Sharing out the kinetic energy in H₈⁷⁺ as a piece of the diamond lattice

Nuclei 1–8, each of charge 1, are fixed at (0,2,1), (1,1,0), (1,3,2), (2,0,1), (2,4,1), (3,1,2), (3,3,0) and (4,2,1), in units of 1/√3. An electron in ℝ³, at distances r₁, …, r₈ from them, has H = −½Δ − 1/r₁ − … − 1/r₈ in atomic units. How well do fragments of fewer than 8 nuclei bound its ground energy E from below?

Bounds are rounded outwards (lower ones down, upper ones up). Gaps, and the percentages of them closed, come from the printed bounds.

The point group D₂d makes the sites within {1,4,5,8} and {2,3,6,7} equivalent. The distances are
site | to 1 | to 2 | to 3 | to 4 | to 5 | to 6 | to 7 | to 8
1 | 0 | 1 | 1 | 1.63 | 1.63 | 1.91 | 1.91 | 2.31
2 | 1 | 0 | 1.63 | 1 | 1.91 | 1.63 | 1.63 | 1.91

If H is an average of Hamiltonians with charges on fewer sites, E is at least the average of their ground energies, since H's ground state is a trial state for each of these fragments. If each fragment's weight is shared among its images under D₂d, it's enough to match the total charges 4 on {1,4,5,8} and 4 on {2,3,6,7}. Single atoms do best with charge 8 each and the weights 1/2 and 1/2, which gives E ≥ −32. For more sites, a search with linear programs picks weights, and charges in steps of 0.5. Beyond pairs it skips some sets of sites, favouring the most spread out. Pairs are certified in spheroidal coordinates, larger fragments by Birman–Schwinger.

With nearest-neighbour pairs:
−½Δ − 4/r₁ − 4/r₂ (sites 1 apart) ≥ −12.74, weight 1
Its images average to H, so E ≥ −12.74.

With all pairs:
−½Δ − 4/r₁ − 4/r₆ (sites 1.91 apart) ≥ −10.15, weight 1
Its images average to H, so E ≥ −10.15.

With triples:
−½Δ − 2.5/r₁ − 2.5/r₄ − 2.5/r₇ (sites 1.63, 1.91, 1.91 apart) ≥ −6.38, weight 2/15
−½Δ − 3/r₁ − 3/r₄ − 3/r₇ ≥ −8.27, weight 1/3
−½Δ − 2.5/r₁ − 2.5/r₆ − 2.5/r₇ (sites 1.91, 1.91, 1.63 apart) ≥ −6.38, weight 8/15
The charges add up: (2/15)(5) + (1/3)(6) + (8/15)(2.5) = 4 on {1,4,5,8}; (2/15)(2.5) + (1/3)(3) + (8/15)(5) = 4 on {2,3,6,7}. So E ≥ −(2/15)(6.38) − (1/3)(8.27) − (8/15)(6.38) ≥ −7.01.

With quadruples:
−½Δ − 2/r₁ − 2/r₄ − 2/r₅ − 2/r₈ (sites 1.63, 1.63, 2.31, 2.31, 1.63, 1.63 apart) ≥ −6.00, weight 1/2
−½Δ − 2/r₂ − 2/r₃ − 2/r₆ − 2/r₇ (sites 1.63, 1.63, 1.63, 1.63, 1.63, 1.63 apart) ≥ −6.54, weight 1/2
The charges add up: (1/2)(8) = 4 on {1,4,5,8}; (1/2)(8) = 4 on {2,3,6,7}. So E ≥ −(1/2)(6.00) − (1/2)(6.54) ≥ −6.27.

All 8 nuclei together, with 14 Sturmian shells each, give −5.9772 ≤ E ≤ −5.9744 in 2.4 s. Gaps are measured from −5.9744.
fragments | site sets tried | lower | gap/(−E) | previous gap closed | added time
atoms | 2 | −32 | 436% | – | –
nearest-neighbour pairs | 1 | −12.74 | 113% | 74% | 0.1 s
all pairs | 5 | −10.15 | 70% | 38% | 0.3 s
triples | 6 | −7.01 | 17% | 75% | 18 s
quadruples | 5 | −6.27 | 4.9% | 71% | 10 s

By weight, the chosen pairs are 1.91 apart, against 1.58 over all 28 pairs. Searching again without one pair and its equivalents takes −10.15 to −10.17 for {1,6}. The pair bound lets each fragment choose its own state, with these uncertified moments:
state | ⟨−½Δ⟩ | ⟨1/r⟩ at 1,4,5,8 | ⟨1/r⟩ at 2,3,6,7
{1,6}, charges 4, 4 | 7.73 | 2.23 | 2.23
all 8 | 1.2 | 0.856 | 0.930
On average they pay 7.73 of kinetic energy for 17.9 of attraction, where the real state pays 1.2 for 7.2.

The nuclei repel by at least 19.16, so the −12.74 from nearest-neighbour pairs, unlike the atoms' bound, puts this geometry above −0.5, the energy of hydrogen and 7 distant bare nuclei.